Ground-state bootstrap of a Kerr oscillator with one- and two-photon driving

A bosonic mode a has, with no cut-off on the number of quanta,
  H = a†²a² − 6a†a − 0.25(a† + a) + (a†² + a²).
Bound its lowest eigenvalue E₀ on both sides.

Bounds, including derived ones, are rounded outwards (lower ones down, upper ones up). Widths and growth factors come from the printed numbers, and keep two significant digits.

Means are taken in a ground state, averaged over complex conjugation, so they are real. The equation of motion is
  [a, H] = 2a†a² + 2a† − 6a − 0.25
For y(m, n) = ⟨a†ᵐaⁿ⟩, stationarity is the recursion
  2(m − n) y(m + 1, n + 1) − 2n y(m + 1, n − 1) + (m − n)(m + n − 7) y(m, n) + 2m y(m − 1, n + 1) + 0.25n y(m, n − 1) − 0.25m y(m − 1, n) − n(n − 1) y(m, n − 2) + m(m − 1) y(m − 2, n) = 0
Some of its first cases, as ⟨[O, H]⟩ = 0, are
  O = a: 2⟨a†a²⟩ − 4⟨a⟩ − 0.25 = 0
  O = a²: 4⟨a†a³⟩ − 10⟨a²⟩ + 4⟨a†a⟩ − 0.5⟨a⟩ + 2 = 0
  O = a†a²: 2⟨a†²a³⟩ − 2⟨a³⟩ + 0.25⟨a²⟩ − 0.5⟨a†a⟩ + 2⟨a⟩ = 0
  O = a³: 6⟨a†a⁴⟩ − 12⟨a³⟩ + 6⟨a†a²⟩ − 0.75⟨a²⟩ + 6⟨a⟩ = 0
No operator lowers the ground energy, so ⟨O†[H, O]⟩ ≥ 0:
  O = a: −2⟨a†²a²⟩ − 2⟨a²⟩ + 6⟨a†a⟩ + 0.25⟨a⟩ ≥ 0
  O = a†: 2⟨a†²a²⟩ + 2⟨a²⟩ − 2⟨a†a⟩ − 0.25⟨a⟩ − 6 ≥ 0
  O = a†a: −4⟨a²⟩ + 0.25⟨a⟩ ≥ 0
  O = a²: −4⟨a†³a³⟩ − 4⟨a†a³⟩ + 10⟨a†²a²⟩ + 0.5⟨a†a²⟩ − 2⟨a²⟩ ≥ 0
  O = a†²: 4⟨a†³a³⟩ + 4⟨a†a³⟩ + 14⟨a†²a²⟩ − 0.5⟨a†a²⟩ + 10⟨a²⟩ − 16⟨a†a⟩ − ⟨a⟩ − 20 ≥ 0

For a short certificate, H equals −17.56 + v†Gv, where the positive pivots of G's Gaussian elimination show that it is a sum of squares:
  v = (a², a†a, a†², a, a†, 1), G = [0.13925, −0.1642, 0, −0.0242, −0.00339, 1.214; −0.1642, 0.8173, 0.1642, 0.041441, −0.01279, −3.5; 0, 0.1642, 0.04345, 0.00339, −0.004451, −0.544; −0.0242, 0.041441, 0.00339, 0.006447, 0.0016, −0.254; −0.00339, −0.01279, −0.004451, 0.0016, 0.002453, 0.025692; 1.214, −3.5, −0.544, −0.254, 0.025692, 17.470647], pivots ≈ 0.14, 0.62, 2.2×10⁻⁴, 0.0020, 9.8×10⁻⁴, 0.025
So E₀ ≥ −17.56.

By themselves, squares O†O with O above degree 2 add nothing, since their leading terms can't cancel. They count in the rows that impose both ⟨O†O⟩ ≥ 0 and ⟨O†[H, O]⟩ ≥ 0. The table has the least and greatest ⟨H⟩ that the constraints allow, for all O up to a degree, from exactly checked semidefinite duals. The width between them is relative to 1.15, the best upper bound's gain over the best coherent state, whose energy is about −16.016.

constraints | free moments | lower | upper | width | seconds
squares only | 8 | −17.522 | none | — | 0.02
both, degree 2 | 7 | −17.489 | −6.301 | 9.7 | 0.04
both, degree 3 | 10 | −17.261 | −15.498 | 1.5 | 0.06
both, degree 4 | 13 | −17.1740 | −16.844 | 0.29 | 0.09
both, degree 5 | 16 | −17.1669334 | −17.1621 | 0.0042 | 0.2
both, degree 6 | 19 | −17.16693166 | −17.1632 | 0.0032 | 0.4
both, degree 7 | 22 | −17.16693166 | −17.16693165 | 8.7×10⁻⁹ | 1

A trial state with 70 oscillator states gives E₀ ≤ −17.16693165. With constraints left out at degree 5, each bound's distance from the opposite end of the best interval, [−17.16693166, −17.16693165], grows by the factor in brackets:

restriction | lower | upper
O above degree 2 only annihilates | −17.278 (×63000) | −9.215 (×1600)
O above degree 2 has at most one creation operator | −17.213 (×26000) | −16.096 (×220)
⟨O†[H, O]⟩ ≥ 0 only to degree 4, stationarity kept | −17.16768 (×430) | −17.062 (×22)
⟨O†O⟩ only to degree 4 | −17.166993 (×35) | −17.1612 (×1.2)

With ⟨H⟩ at most the trial state's energy, the constraints bound other means, beside uncertified values.

mean of | certified at degree 5 | an optimum with squares only
a†a | [4.26280, 4.26298] | 4.28
a†²a² | [15.8015, 15.8027] | 15.50
a† + a | [0.16102, 0.16114] | 0.16
a†² + a² | [−7.35147, −7.35143] | −7.31

The best coherent state, rounded to a = 0.1 + 2i, gives E₀ ≤ −16.009. On the Fock states |2⟩, |3⟩, |4⟩, |5⟩, |6⟩,
  H = [−10, −0.25√3, 2√3, 0, 0; −0.25√3, −12, −0.5, 2√5, 0; 2√3, −0.5, −12, −0.25√5, √30; 0, 2√5, −0.25√5, −10, −0.25√6; 0, 0, √30, −0.25√6, −6],
and the vector (−0.52, 0.07, 1, −0.01, −0.52) gives E₀ ≤ −16.64. The ratio ⟨a†²a²⟩/⟨a†a⟩² is in [0.8695, 0.8697], so the number distribution is narrower than Poisson's.